Temple and Schur bounds for Cu₃Ni₂ as a ring of 5

Sites 1, 2, 3 are Cu²⁺ (s = 1/2); sites 4, 5 are Ni²⁺ (s = 1). H = Σ J Sᵢ·Sⱼ over 5 bonds (model values, cm⁻¹):
J = 20 on 3–4
J = 16 on 1–5
J = −10 on 1–2, 2–3
J = 9 on 4–5
Bound E(S), the lowest energy of total spin S, and find the ground state's spin.

Bounds are rounded outwards (lower ones down, upper ones up), and the squared elements w and the terms of Schur's sum are rounded up. Errors and differences come from the printed numbers.

With S(…) summing spins, H is H₀ = 20 S₃·S₄ + 9 S(1,3,4)·S₅ plus V = −10 S₁·S₂ + 7 S₁·S₅ − 10 S₂·S₃ − 9 S₃·S₅. If S(3,4), S(1,3,4) and S(1,3,4,5) have spins a, b and c, H₀ has Kambe's levels ε = 10 a(a+1) − 4.5 b(b+1) + 4.5 c(c+1) − 36.5. Piece by piece,
  −10 S₁·S₂ ≥ −10×(1/2)×(1/2) = −2.5
  7 S₁·S₅ ≥ −7×(1/2)×(1 + 1) = −7
  −10 S₂·S₃ ≥ −10×(1/2)×(1/2) = −2.5
  −9 S₃·S₅ ≥ −9×(1/2)×1 = −4.5
So V ≥ −2.5 − 7 − 2.5 − 4.5 = −16.5.

By Weyl, a sector's nth level is at least its nth ε − 16.5; ρ is this bound for n = 2. Its first Kambe state has ⟨H⟩ = η ≥ E, where each bond of V adds J × projection factors × the dot product of the groups it joins. V's squared elements w to other states follow from 6j symbols, and only nonzero ones are listed. Temple gives E ≥ η − Σw/(ρ − η) if η < ρ. The Schur complement gives E ≥ L if L < ρ and Σ w/(ε − 16.5 − L) ≤ η − L.

S = 1/2, 6 multiplets: (a, b, c) = (1/2, 1, 0) at ε = −38, (1/2, 1, 1) at −29, (1/2, 0, 1) at −20, (3/2, 2, 1) at −17, …
  η = −38 + 0 + 7×(1/2)×(−2) + 0 − 9×(−1/6)×(−2) = −48, and ρ = −45.5.
  To (1/2, 1, 1) at −29: w = (−3×10 + 10)²×1/72 < 5.556
  To (1/2, 0, 1) at −20: w = (−3×10 − 10)²×1/144 < 11.12
  To (3/2, 2, 1) at −17: w = 10²×5/36 < 13.89
  To (3/2, 1, 0) at −8: w = 9²×2/9 = 18
  To (3/2, 1, 1) at 1: w = 10²×1/36 < 2.778
  Temple: E ≥ −48 − 51.344/2.5 ≥ −68.54, worse than Weyl's −54.5.
  Schur: L = −51.26 works, as 5.556/5.76 + 11.12/14.76 + 13.89/17.76 + 18/26.76 + 2.778/35.76 ≤ 0.965 + 0.754 + 0.783 + 0.673 + 0.078 = 3.253 ≤ 3.26.

S = 3/2, 7 multiplets: (a, b, c) = (1/2, 1, 1) at ε = −29, (1/2, 0, 1) at −20, (3/2, 2, 1) at −17, (1/2, 1, 2) at −11, …
  η = −29 − 10×(1/4)×(1/2) + 7×(1/2)×(−1) − 10×(−1/12)×(1/2) − 9×(−1/6)×(−1) = −209/6, between −34.834 and −34.833, and ρ = −36.5.
  To (1/2, 0, 1) at −20: w = (−3×10 + 12×7 − 10 − 4×9)²×1/288 < 0.2223
  To (3/2, 2, 1) at −17: w = (−10 − 4×9)²×5/288 < 36.74
  To (1/2, 1, 2) at −11: w = (−3×10 + 10)²×5/576 < 3.473
  To (3/2, 1, 1) at 1: w = (−10 + 4×9)²×1/288 < 2.348
  To (3/2, 2, 2) at 1: w = 10²×5/32 = 15.625
  To (3/2, 1, 2) at 19: w = 10²×5/288 < 1.737
  Temple fails, as η ≥ ρ.
  Schur: L = −40.88 works, as 0.2223/4.38 + 36.74/7.38 + 3.473/13.38 + 2.348/25.38 + 15.625/25.38 + 1.737/43.38 ≤ 0.051 + 4.979 + 0.26 + 0.093 + 0.616 + 0.041 = 6.04 ≤ 6.046.

Diagonalization certifies −49.178 ≤ E(1/2) ≤ −49.177. Errors from that upper end, relative to η − E ≈ −48 + 49.177 = 1.177, with Schur and Ritz keeping the lowest Kambe states exactly:
  Weyl: ≥ −54.5 (452%)
  Temple: ≥ −68.54 (1645%)
  1 state: ≥ −51.26 (177%), ≤ −48 (100%)
  2 states: ≥ −50.41 (105%), ≤ −48.34 (71%)
  3 states: ≥ −49.98 (68%), ≤ −48.54 (54%)
  5 states: ≥ −49.240 (5.4%), ≤ −49.093 (7.1%)
Second-order perturbation theory, −48 − 5.556/9 − 11.12/18 − 13.89/21 − 18/30 − 2.778/39 ≈ −50.57, is too low by 118% of η − E.

For other spins Weyl gives E(5/2) ≥ −27.5 from (1/2, 1, 2), E(7/2) ≥ 11.5 from (3/2, 2, 3). So S = 1/2 is lowest, by between −40.88 + 49.177 = 8.297 and −34.833 + 49.178 = 14.345 cm⁻¹.